Weighted clusters for the spin-1/2 Heisenberg model on a modulated square-octagon lattice, J = (0.4, 0.6, 1)

Spins 1/2 sit on an infinite square-octagon lattice with a periodic pattern of couplings. Its 2D cell has four sites (A1 to A4), and A3(1,0) is A3 shifted by (1,0) cells. Each cell's six bonds form three symmetry classes:
class 1, J₁ = 0.4: A1–A2, A3–A4 (making dimers)
class 2, J₂ = 0.6: A1–A4, A2–A3 (making dimers)
class 3, J₃ = 1: A1–A3(1,0), A2–A4(0,1) (making dimers)
H = Σ J Sᵢ·Sⱼ counts each bond once, with ħ = 1. Bound the ground-state energy per site, e.

Bounds are rounded outwards (lower ones down, upper ones up), and a tiny safety margin can shift even round values. Unless stated otherwise, gaps and percentages come from the printed numbers.

Let c₁, c₂, c₃ be the means of ⟨S·S⟩ over each class. Then e = 0.2 c₁ + 0.3 c₂ + 0.5 c₃. Adding angular momenta shows c₁ + c₃ ≥ −1 on a two-arm star (A1, A2, A3(1,0)) and c₂ + c₃ ≥ −1 on a two-arm star (A1, A4, A3(1,0)). Multiplying by 0.2 and 0.3 and summing gives e ≥ −0.5000.

Any state bounds e from above. These repeat a unit along the given cell vectors, perhaps with commuting or disjoint gates on top, so that interval arithmetic can evaluate them on the infinite lattice.
optimized unit | repeated by | e ≤
eight unentangled spins | (1,1) (1,−1) | −0.25 + 10⁻⁶
eight spins with 12 commuting gates exp(−iθSᶻSᶻ), one a bond, in local axes | (1,1) (1,−1) | −0.3817
one 16-site cluster | (2,0) (0,2) | −0.3948
one 16-site cluster joined by three 4-site and two 2-site gates | (2,−2) (1,1) | −0.3976

For Anderson's cluster bound, spread one cell's total couplings, 0.8 for c₁, 1.2 for c₂ and 2 for c₃, over the matching terms in a cluster, to make an operator W. Averaged over its symmetry copies, ⟨W⟩ = 4e in the ground state, so e ≥ λ/4 for its lowest eigenvalue λ. The weights can be tuned, and other terms added with weights that cancel over equivalent places, since neither changes that average. These are six of 50 clusters tried with tuned weights, each the best trade-off of bound and simplicity in its size range, except IV, picked as a weaker contrast:
I, a class-1 bond with its four neighbours: A1, A2, A3, A4, A3(1,0), A4(0,1)
II, A1 with its three neighbours and four further sites: A1, A3(1,0), A2, A4, A3, A2(0,−1), A2(1,0), A4(0,1)
III, A1 with its three neighbours and seven further sites: A1, A3(1,0), A2, A4, A3, A2(0,−1), A2(1,0), A4(0,1), A4(1,0), A1(1,0), A4(1,1)
IV, a square with its four neighbours and four further sites: A1, A2, A3, A4, A1(−1,0), A2(0,−1), A3(1,0), A4(0,1), A1(0,−1), A2(−1,0), A3(0,1), A4(1,0)
V, A1 with its three neighbours and nine further sites: A1, A3(1,0), A2, A4, A3, A2(0,−1), A2(1,0), A4(0,1), A4(1,0), A1(1,0), A2(1,−1), A4(1,1), A1(−1,0)
VI, a square with its four neighbours and eight further sites: A1, A2, A3, A4, A1(−1,0), A2(0,−1), A3(1,0), A4(0,1), A1(0,1), A2(1,0), A3(0,−1), A4(−1,0), A1(−1,−1), A2(−1,−1), A3(1,1), A4(1,1)

The table has certified lower bounds on e, with the number of free weights in brackets. The gap is from a row's best bound to the best trial state's energy, relative to that energy's magnitude, 0.3976.
cluster | sites | bonds by class | equal weights | tuned weights | added pair terms | added four-site terms | gap | seconds
I | 6 | 2+2+2 | −0.4879 | −0.4389 (1) | none free | none free | 10% | <0.1
II | 8 | 2+3+3 | −0.4380 | −0.4274 (5) | −0.4243 (13) | −0.4241 (55) | 6.7% | 0.1
III | 11 | 4+4+4 | −0.4654 | −0.4196 (9) | −0.4169 (32) | not run | 4.9% | 0.6
IV | 12 | 6+2+4 | −0.4417 | −0.4310 (1) | −0.4294 (3) | none free | 8.0% | 0.3
V | 13 | 4+4+6 | −0.4331 | −0.4179 (11) | −0.4152 (49) | not run | 4.4% | 9
VI | 16 | 4+6+8 | −0.4304 | −0.4188 (3) | −0.4172 (10) | not run | 4.9% | 16
On V, tuned weights close 43% of the gap from −0.4331 and added pair terms 7.6%. The 11 sites of III beat the 12 of IV by 0.0125.

Number the sites of V from 1 to 13. Each row's terms share its weight evenly.
for | terms | equal weight | mean in a ground state of that W | tuned weight
c₁ | 1–3 | 0.2 | −0.158 | 0.34
c₁ | 2–9 | 0.2 | −0.177 | 0.33
c₁ | 4–5 | 0.2 | −0.143 | 0.08
c₁ | 7–10 | 0.2 | −0.255 | 0.05
c₂ | 1–4 | 0.3 | −0.252 | 0.55
c₂ | 2–7 | 0.3 | −0.260 | 0.54
c₂ | 3–5 | 0.3 | −0.224 | 0.07
c₂ | 9–10 | 0.3 | −0.418 | 0.04
c₃ | 1–2 | 1/3 | −0.573 | 1.31
c₃ | 3–8 | 1/3 | −0.667 | 0.12
c₃ | 4–6 | 1/3 | −0.656 | 0.23
c₃ | 5–13 | 1/3 | −0.672 | 0.03
c₃ | 7–12 | 1/3 | −0.610 | 0.2
c₃ | 9–11 | 1/3 | −0.539 | 0.11
Equal weights let c₃ be −0.672 on 5–13 but −0.539 on the equivalent 9–11. Tuning gives these two terms the weights 0.030 and 0.11, and both means become −0.615 in a mixture of the tuned W's lowest states. For total Sᶻ = 1/2, 3/2, 5/2, 7/2, 9/2, W's lowest levels are −1.6715, −1.6444, −1.5606, −1.4163, −1.2018, and no other sector goes below the least of them. With these rounded weights, interval Cholesky factorization proves W ≥ −1.6715, so e ≥ −0.4179.

That optimum still tells apart operators that the lattice makes equivalent. Added terms equalize the sets (a), (b) and (c) in turn, each the best of up to four tried, using 14 of the 38 further free weights.
set | added terms | mean just before its turn | weight
(a) | S·S on 2–13 | 0.079 | −0.12
(a) | S·S on 6–8 | 0.134 | 0.06
(a) | S·S on 11–12 | 0.136 | 0.06
(b) | S·S on 1–6 | 0.163 | −0.03
(b) | S·S on 1–7 | 0.164 | −0.2
(b) | S·S on 2–4 | 0.164 | 0.05
(b) | S·S on 2–12 | 0.164 | 0.03
(b) | S·S on 3–13 | 0.186 | 0.01
(b) | S·S on 5–8 | 0.187 | 0.06
(b) | S·S on 10–11 | 0.194 | 0.08
(c) | S·S on 1–8 | 0.123 | −0.07
(c) | S·S on 1–9 | 0.125 | −0.09
(c) | S·S on 2–3 | 0.125 | 0.06
(c) | S·S on 2–11 | 0.122 | −0.07
(c) | S·S on 4–13 | 0.141 | 0
(c) | S·S on 5–6 | 0.147 | 0.09
(c) | S·S on 10–12 | 0.147 | 0.08
The 14 earlier weights are now 0.34, 0.23, 0.1, 0.13, 0.57, 0.47, 0.07, 0.09, 1.38, 0.07, 0.17, 0.03, 0.24, 0.11. With this rounding, W ≥ −1.6623, so e ≥ −0.4156, a gain of 0.0023. With unrounded weights, the three steps bring 44.8%, 29.7% and 25.5% of the gain. The table's −0.4152 comes from a separate certificate, with all 49 free weights tuned to seven decimals.

The best lower bound is the table's entry for V with added pair terms, whose certificate isn't printed. So −0.4152 ≤ e ≤ −0.3976, which is 0.1476 to 0.1652 below the unentangled state's −0.25. Quantum Monte Carlo on 1024 sites at temperature 1/40 gives an uncertified −0.4054 ± 0.0001, 56% of the way from the lower bound to the upper.
uncertified mean | optimum of cluster V | best trial state | difference × coefficient in e
c₁ | −0.1599 | −0.1151 | 0.0090
c₂ | −0.2332 | −0.1596 | 0.0221
c₃ | −0.6265 | −0.6534 | −0.0135
The last column adds up to 0.0176, which is cluster V's gap.

Retuning cluster V, without added terms, at other values of J₁ gives these bounds, beside its uncertified means:
J₁ | e ≥ | c₁ | c₂ | c₃
−0.2 | −0.4039 | 0.07 | −0.22 | −0.66
0 | −0.4001 | −0.0001 | −0.21 | −0.68
0.2 | −0.4046 | −0.09 | −0.22 | −0.66
0.6 | −0.4403 | −0.27 | −0.27 | −0.55
0.8 | −0.4724 | −0.37 | −0.28 | −0.48
1.2 | −0.5620 | −0.52 | −0.25 | −0.35
Used as a trial state at another J₁, the original ground state has energy e + (0.5 c₁)(J₁ − 0.4), which can't be below that row's bound. Since e ≤ −0.3976, J₁ = 0.8 gives c₁ ≥ (−0.4724 + 0.3976)/0.2 ≥ −0.374 and J₁ = 0 gives c₁ ≤ (−0.4001 + 0.3976)/(−0.2) ≤ 0.013.